Bound states of a waveguide link with two leads

· · ← A · · · ·
· · · B · · · ·
· · C D E · · ·
F · G H I J K →
L M N O P · Q ·
· · R · · · · ·

A to R are unit squares. Each arrow continues its row or column to infinity. With hard walls, bound the eigenvalues λₙ of −∇² below the continuum.

Bounds are rounded outwards (lower ones down, upper ones up). Gaps and binding energies come from the printed numbers.

The leads are 1 wide, so the continuum's edge is π² = 9.869604. Hersch's method gives each shared border its own number p, and adds p∫ψ² over that border to the energy on one side and −p∫ψ² on the other, which changes nothing in total. Each piece then separates into intervals with these Robin coefficients at their ends (∞ at walls), and λ₁ is at least the lowest piece's level. The table gives each interval's two coefficients and its ground state, with rounded constants and coordinates measured within the piece, and adds up the exact levels, each rounded down.

piece | x ends: ground state | y ends: ground state | level ≥
A | (2.82, ∞): sin(2.43(1−x)) | (−2.07, ∞): sinh(1.99(1−y)) | 5.90 − 3.98 = 1.92
B | (∞, ∞): sin(πx) | (−2.82, 2.07): cosh(2.82(1−y) + 0.94) | 9.86 − 7.97 = 1.89
C | (∞, −0.86): sin(0.639x) | (−0.44, ∞): sin(1.23(1−y)) | 0.40 + 1.50 = 1.90
D | (0.86, 0.66): cos(1.16x − 0.64) | (−0.48, 2.82): sin(0.738(1−y) + 0.26) | 1.33 + 0.54 = 1.87
E | (−0.66, ∞): sin(0.976(1−x)) | (−0.66, ∞): sin(0.976(1−y)) | 0.95 + 0.95 = 1.90
F | (∞, ∞): sin(πx) | (−2.84, ∞): sinh(2.82(1−y)) | 9.86 − 7.96 = 1.90
G | (∞, −0.55): sin(1.11x) | (0.26, 0.44): cos(0.809y − 0.31) | 1.23 + 0.65 = 1.88
H | (0.55, 0.48): cos(0.973x − 0.51) | (0.55, 0.48): cos(0.973y − 0.51) | 0.94 + 0.94 = 1.88
I | (−0.48, 2.82): sin(0.738(1−x) + 0.26) | (0.86, 0.66): cos(1.16y − 0.64) | 0.54 + 1.33 = 1.87
J | (−2.82, 2.02): cosh(2.82(1−x) + 0.90) | (∞, ∞): sin(πy) | −7.98 + 9.86 = 1.88
K | (−2.02, 2.82): sinh(2.01(1−x) + 0.89) | (2.84, ∞): sin(2.43(1−y)) | −4.04 + 5.92 = 1.88
L | (∞, −2.08): sinh(2.01x) | (∞, 2.84): sin(2.43y) | −4.03 + 5.92 = 1.89
M | (2.08, −2.82): cosh(2.82x + 0.94) | (∞, ∞): sin(πy) | −7.97 + 9.86 = 1.89
N | (2.82, −0.27): sin(0.968x + 0.33) | (2.84, −0.26): sin(0.979y + 0.33) | 0.93 + 0.95 = 1.88
O | (0.27, 0.44): cos(0.815x − 0.32) | (∞, −0.55): sin(1.11y) | 0.66 + 1.23 = 1.89
P | (−0.44, ∞): sin(1.23(1−x)) | (∞, −0.86): sin(0.639y) | 1.50 + 0.40 = 1.90
Q | (∞, ∞): sin(πx) | (∞, −2.84): sinh(2.82y) | 9.86 − 7.96 = 1.90
R | (∞, ∞): sin(πx) | (∞, −2.84): sinh(2.82y) | 9.86 − 7.96 = 1.90

The leads at A and K, with p = −2.82, have π² − 2.82² ≥ 1.91. So λ₁ ≥ 1.87.

Cutting off a lead 1.5 widths down with a Robin wall of coefficient κ leaves a tail that costs at least its threshold minus κ². So λₙ is at least the smaller of that and the cut region's n-th level, which finite elements bound by Lehmann–Goerisch. The same functions, with tails that decay at the rate κ, give upper bounds. Binding is the edge minus the upper bound.

n | κ | lower | upper | binding/edge | gap/binding
1 | 2.807 | 1.98717 | 1.98718 | 79.9% | 0.00013%
2 | 2.275 | 4.69258 | 4.69282 | 52.5% | 0.0046%
3 | 2.196 | 5.04612 | 5.04615 | 48.9% | 0.00062%
4 | 1.543 | 7.48506 | 7.48520 | 24.2% | 0.0059%
5 | 1.357 | 8.02672 | 8.02712 | 18.7% | 0.022%
6 | 0.9706 | 8.92714 | 8.92726 | 9.55% | 0.013%
7 | 0.7636 | 9.28616 | 9.28627 | 5.91% | 0.019%
8 | 0.6029 | 9.50574 | 9.50590 | 3.69% | 0.044%
9 | 0.4012 | 9.70831 | 9.70851 | 1.63% | 0.12%

Neumann cuts at the arrows' tails leave level 10 at or above 11.58, so exactly nine levels lie below the edge. The maps give the trial probabilities in percent (uncertified), with the sign of ψ, or ± where both signs matter.

n = 1, with under 1% in the leads (rounding makes the sum 101%):
 ·  ·  · <1  ·  ·  ·
 ·  ·  · <1  ·  ·  ·
 ·  ·  4 14  4  ·  ·
<1  · 11 34 14 <1 <1
<1 <1  5 11  4  · <1
 ·  · <1  ·  ·  ·  ·

n = 2, with under 1% in the leads:
  ·   ·   ·  <1   ·   ·   ·
  ·   ·   ·  −1   ·   ·   ·
  ·   ·  <1 −13 −10   ·   ·
 <1   · +12  ±8 −13  −1  <1
 <1  +2 +27 +12  <1   ·  <1
  ·   ·  +1   ·   ·   ·   ·

n = 3, with under 1% in the leads:
  ·   ·   ·  <1   ·   ·   ·
  ·   ·   ·  +1   ·   ·   ·
  ·   · +14 +19  ±1   ·   ·
 <1   · +10 ±10 −19  −1  <1
 <1  <1  <1 −11 −14   ·  <1
  ·   ·  <1   ·   ·   ·   ·

n = 4, with under 1% in the leads:
  ·   ·   ·  <1   ·   ·   ·
  ·   ·   ·  +1   ·   ·   ·
  ·   ·  −4  ±6 +13   ·   ·
 <1   ·  ±5  ±8  ±7  +1  +1
 +1  +7 +32  ±5  −4   ·  <1
  ·   ·  +5   ·   ·   ·   ·

n = 5, with 12% in the leads:
  ·   ·   ·  <1   ·   ·   ·
  ·   ·   ·  <1   ·   ·   ·
  ·   ·  +1  ±1  <1   ·   ·
 <1   ·  +1  <1  ±1 +11 +60
 <1  <1  <1  <1  <1   · +13
  ·   ·  <1   ·   ·   ·   ·

n = 6, with 10% in the leads:
  ·   ·   · +20   ·   ·   ·
  ·   ·   · +19   ·   ·   ·
  ·   ·  ±1 +13  ±2   ·   ·
 <1   ·  −7  ±3  −8  −1  +1
 <1  <1  ±1 +10  +4   ·  <1
  ·   ·  <1   ·   ·   ·   ·

n = 7, with 3% in the leads:
  ·   ·   ·  +3   ·   ·   ·
  ·   ·   ·  +1   ·   ·   ·
  ·   · +12  ±5  −3   ·   ·
 +4   ·  +5  −9 +13  +4  −1
+13  +9  ±3  −4  +8   ·  <1
  ·   ·  <1   ·   ·   ·   ·

n = 8, with 19% in the leads:
  ·   ·   · +19   ·   ·   ·
  ·   ·   ·  ±3   ·   ·   ·
  ·   ·  ±1  −6  ±1   ·   ·
 −5   ·  +6  ±1  +6  +2  <1
−16  −7  ±1  −4  −3   ·  <1
  ·   ·  <1   ·   ·   ·   ·

n = 9, with 9% in the leads:
  ·   ·   ·  +5   ·   ·   ·
  ·   ·   ·  ±1   ·   ·   ·
  ·   ·  −6  ±6  <1   ·   ·
 +9   ·  ±1 +11  ±3  −1  <1
+27  +7  −4  ±2  −6   ·  <1
  ·   ·  −2   ·   ·   ·   ·